Three bosons on a ring with two barriers

Three bosons (ħ = m = 1) move in the continuum on a ring of circumference 6, with −3 ≤ x ≤ 3, in the potential v(x) = 2χ[−1.75, −1.25] + 0.2χ[1.25, 1.75], where χ is 1 on its interval and 0 elsewhere. They have the Gaussian repulsion w(r) = 0.5 exp(−4r²) along the chord r = (6/π)|sin(πΔx/6)|. E is the lowest level without flux. What does a flux Φ of half a quantum do?

Bounds, including those on one-particle levels, are rounded outwards (lower ones down, upper ones up). Tabulated gaps come from the printed numbers.

The lowest one-particle levels are:
Φ | orbital | free wavenumber | energy to first order in v | certified at least
0 | 1 | 0 | 0 + 0.183 | 0.110
0 | 2, 3 | ±(1/3)π | 0.548 + 0.183 ± 0.175 | 0.555, 0.861
0 | 4, 5 | ±(2/3)π | 2.193 + 0.183 ± 0.152 | 2.222, 2.542
½ | 1, 2 | ±(1/6)π | 0.137 + 0.183 ± 0.148 | 0.170, 0.354
Dropping w gives E ≥ 3 × 0.110 = 0.330.

A preliminary trial state gives E ≤ 0.56. Bazley's inequality w ≥ P[P(w + c)⁻¹P]⁻¹P − c holds for any projection P and shift c > 0. If P keeps the orbital products with energy under the cutoff 0.56 + 3c, all others stay at or above 0.56, and a finite matrix gives the bound. Projected singly, the pairs in the orbitals (1,1,1), even or odd under exchange, would trade means for harmonic means:
pair | number | ⟨w⟩ | 1/⟨1/(w + 0.05)⟩ − 0.05
(1,1) even | 3 | 0.087 | 0.019
First order is about 0.330 + 3 × 0.087 ≈ 0.591. The cutoff 0.71 keeps one state and gives 0.388. The best trial state's main configurations in the first eight orbitals have these uncertified weights.
orbitals | energy | in that matrix's lowest state | in the best trial state
(1,1,1) | 3 × 0.110 = 0.330 | 1.0000 | 0.9736
(1,2,2) | 0.110 + 2 × 0.555 = 1.220 | left out | 0.0139
(1,1,3) | 2 × 0.110 + 0.861 = 1.081 | left out | 0.0080
(1,3,3) | 0.110 + 2 × 0.861 = 1.832 | left out | 0.0034
(1,4,4) | 0.110 + 2 × 2.222 = 4.554 | left out | 0.0004
(1,5,5) | 0.110 + 2 × 2.542 = 5.194 | left out | 0.0003
all others | – | under 0.0005 | 0.0004

Rayleigh–Ritz gives upper bounds, and gaps are relative to w's effect, 0.227.
c | cutoff | states | lower | upper | gap | time
0.05 | 0.71 | 1 | 0.38 | 0.60 | 97% | 60 ms
0.3 | 1.46 | 4 | 0.492 | 0.568 | 33% | 70 ms
0.7 | 2.66 | 11 | 0.529 | 0.562 | 15% | 70 ms
2 | 6.56 | 40 | 0.5523 | 0.5580 | 2.5% | 80 ms
5 | 15.56 | 135 | 0.55628 | 0.55701 | 0.32% | 0.11 s
10 | 30.56 | 356 | 0.556770 | 0.556834 | 0.028% | 0.23 s
20 | 60.56 | 929 | 0.556787 | 0.556828 | 0.018% | 1.0 s
So 0.556787 ≤ E ≤ 0.556828. Even without w, the enclosures of the orbital energies would leave a gap of 3.3×10⁻⁵. The trial state has ⟨Σw⟩ ≈ 0.197 and largest natural occupations 2.962, 0.028, 0.008, 0.001.

The same method encloses the other state.
state | bound without w | main orbitals and weight | lower | upper | minus E
lowest level at Φ = ½ | 0.510 | (1,1,1), 93% | 0.7862954 | 0.7863048 | [0.2294674, 0.2295178]
The flux raises the ground state by between 0.2294674 and 0.2295178.

Other repulsions give:
w | ground state at Φ = 0 | at Φ = ½ | shift
0.05 exp(−4r²) | [0.35639, 0.35643] | [0.54371, 0.54372] | [0.18728, 0.18733]
0.125 exp(−4r²) | [0.39339, 0.39344] | [0.58918, 0.58919] | [0.19574, 0.19580]
0.25 exp(−4r²) | [0.45157, 0.45161] | [0.66016, 0.66018] | [0.20855, 0.20861]
0.75 exp(−4r²) | [0.65006, 0.65012] | [0.89510, 0.89513] | [0.24498, 0.24507]